Solvable potentials from below for a well between two plateaus

(a) A particle on the line has H = −d²/dx² + V with V = 4 tanh⁴x + 2 tanh³x + 4 tanh²x (ħ²/2m = 1). E₀ < E₁ < … are its levels. Bound the first levels from below, each by its own solvable potential, and enclose the spacing E₁ − E₀.
(b) As in (a), with V = 4 tanh⁴x + 2 tanh³x + 12 tanh²x.

Bounds are rounded outwards (lower ones down, upper ones up). Percentages and bounds on E₁ − E₀ come from the rounded numbers as printed.

(a) Put t = tanh x ∈ (−1, 1), so that t′ = 1 − t² and V = 4t⁴ + 2t³ + 4t², which tends to 6 on the left and 10 on the right.

By the min–max principle, V ≥ V₀ + C everywhere puts each level at least C above the matching level of V₀. The best V₀ can differ for each n.

Level n = 0. The Rosen–Morse potential V₀ = 126t²/25 + 9t/25 has levels eₙ = 126/25 − (9/5 − n)² − (81/2500)/(9/5 − n)² while 9/5 − n > 3√2/10, and a continuum from 117/25. Since
  V − V₀ + 3/25 = 4t⁴ + 2t³ − 26t²/25 − 9t/25 + 3/25 = 4(t² + t/4 − 1/6)² + (1/50)(t − 2/3)² + 7t²/300 ≥ 0
min–max gives E₀ ≥ 179/100 − 3/25 = 167/100.

Level n = 1. The Rosen–Morse potential V₀ = 117t²/16 + 9t/10 has levels eₙ = 117/16 − (9/4 − n)² − (81/400)/(9/4 − n)² while 9/4 − n > 3√5/10, and a continuum from 513/80. Since
  V − V₀ + 13/16 = 4t⁴ + 2t³ − 53t²/16 − 9t/10 + 13/16 = 4(t² + t/4 − 9/20)² + 3t²/80 + 1/400 ≥ 0
min–max gives E₁ ≥ 14051/2500 − 13/16 = 48079/10000.

Upper bounds. The eigenvalues of H on any two-dimensional subspace, its Ritz values, lie above E₀ and E₁ in turn. Take φ = e^(−x/2) (sech x)^(3/2) and the orthogonal χ = (t + 1/3)φ. Matrix elements are taken as (g, Hh) = ∫(g′h′ + Vgh). Averaging over the normalized φ², (n + 3)⟨tⁿ⁺¹⟩ = n⟨tⁿ⁻¹⟩ − ⟨tⁿ⟩, so ⟨t⟩ = −1/3, ⟨t²⟩ = 1/3, ⟨t³⟩ = −1/5, ⟨t⁴⟩ = 1/5, ⟨t⁵⟩ = −1/7 and ⟨t⁶⟩ = 1/7. Then
  (φ, Hφ) = ⟨4t⁴ + 2t³ + 25t²/4 + 3t/2 + 1/4⟩ = 4/5 − 2/5 + 25/12 − 1/2 + 1/4 = 67/30
  (φ, Hχ) = ⟨4t⁵ + 10t⁴/3 + 101t³/12 + 49t²/12 − 3t/4 − 5/12⟩ = −4/7 + 2/3 − 101/60 + 49/36 + 1/4 − 5/12 = −124/315
  (χ, Hχ) = ⟨4t⁶ + 14t⁵/3 + 433t⁴/36 + 71t³/9 − 49t²/18 − 5t/3 + 25/36⟩ = 4/7 − 2/3 + 433/180 − 71/45 − 49/54 + 5/9 + 25/36 = 1016/945
  ‖χ‖² = ⟨t² + 2t/3 + 1/9⟩ = 1/3 − 2/9 + 1/9 = 2/9
The Ritz values solve (E − 67/30)(E − 508/105) = 7688/11025, so E₀ ≤ 99/28 − √((547/420)² + 7688/11025) < 1.99 and E₁ ≤ 99/28 + √((547/420)² + 7688/11025) < 5.09.

So 1.67 ≤ E₀ ≤ 1.99 and 4.80 ≤ E₁ ≤ 5.09, which gives 2.81 ≤ E₁ − E₀ ≤ 3.42. Numerically (not certified) the levels are 1.890 and 5.069, so the lower bounds 1.67 and 4.80 miss by 6.9% and 8.5% of the first spacing.

(b) Put t = tanh x ∈ (−1, 1), so that t′ = 1 − t² and V = 4t⁴ + 2t³ + 12t², which tends to 14 on the left and 18 on the right.

Level n = 0. The Rosen–Morse potential V₀ = 825t²/64 + 5t/16 has levels eₙ = 825/64 − (25/8 − n)² − (25/1024)/(25/8 − n)² while 25/8 − n > √10/8, and a continuum from 805/64. Since
  V − V₀ + 1/10 = 4t⁴ + 2t³ − 57t²/64 − 5t/16 + 1/10 = 4(t² + t/4 − 3/20)² + (19/320)(t − 2/19)² + 71/7600 ≥ 0
min–max gives E₀ ≥ 1249/400 − 1/10 = 1209/400.

Level n = 1. The Rosen–Morse potential V₀ = 374t²/25 + 17t/20 has levels eₙ = 374/25 − (17/5 − n)² − (289/1600)/(17/5 − n)² while 17/5 − n > √170/20, and a continuum from 1411/100. Since
  V − V₀ + 7/10 = 4t⁴ + 2t³ − 74t²/25 − 17t/20 + 7/10 = 4(t² + t/4 − 2/5)² + (1 − t)(t/100 + 3/50) ≥ 0
min–max gives E₁ ≥ 422491/46080 − 7/10 = 78047/9216.

Level n = 2. The Rosen–Morse potential V₀ = 414t²/25 + 6t/5 has levels eₙ = 414/25 − (18/5 − n)² − (9/25)/(18/5 − n)² while 18/5 − n > √15/5, and a continuum from 384/25. Since
  V − V₀ + 29/20 = 4t⁴ + 2t³ − 114t²/25 − 6t/5 + 29/20 = 4(t² + t/4 − 3/5)² + (1/100)(t + 1)(1 − t) ≥ 0
min–max gives E₂ ≥ 887/64 − 29/20 = 3971/320.

Upper bounds. Take φ = e^(−x/4) (sech x)^(5/2) and the orthogonal χ = (t + 1/10)φ. Averaging over the normalized φ², (n + 5)⟨tⁿ⁺¹⟩ = n⟨tⁿ⁻¹⟩ − (1/2)⟨tⁿ⟩, so ⟨t⟩ = −1/10, ⟨t²⟩ = 7/40, ⟨t³⟩ = −23/560, ⟨t⁴⟩ = 611/8960, ⟨t⁵⟩ = −79/3584 and ⟨t⁶⟩ = 2523/71680. Then
  (φ, Hφ) = ⟨4t⁴ + 2t³ + 73t²/4 + 5t/4 + 1/16⟩ = 611/2240 − 23/280 + 511/160 − 1/8 + 1/16 = 1063/320
  (φ, Hχ) = ⟨4t⁵ + 12t⁴/5 + 419t³/20 + 133t²/40 − 37t/16 − 39/160⟩ = −79/896 + 1833/11200 − 9637/11200 + 931/1600 + 37/160 − 39/160 = −4829/22400
  (χ, Hχ) = ⟨4t⁶ + 14t⁵/5 + 2469t⁴/100 + 148t³/25 − 1291t²/200 − 39t/40 + 1521/1600⟩ = 2523/17920 − 79/1280 + 1508559/896000 − 851/3500 − 9037/8000 + 39/400 + 1521/1600 = 1288529/896000
  ‖χ‖² = ⟨t² + t/5 + 1/100⟩ = 7/40 − 1/50 + 1/100 = 33/200
The Ritz values solve (E − 1063/320)(E − 117139/13440) = 2119931/7526400, so E₀ ≤ 32357/5376 − √((72493/26880)² + 2119931/7526400) < 3.28 and E₁ ≤ 32357/5376 + √((72493/26880)² + 2119931/7526400) < 8.77.

So 3.02 ≤ E₀ ≤ 3.28 and 8.46 ≤ E₁ ≤ 8.77, which gives 5.18 ≤ E₁ − E₀ ≤ 5.75. Numerically (not certified) the levels are 3.164, 8.762 and 12.707, so the lower bounds 3.02, 8.46 and 12.40 miss by 2.6%, 5.4% and 5.5% of the first spacing.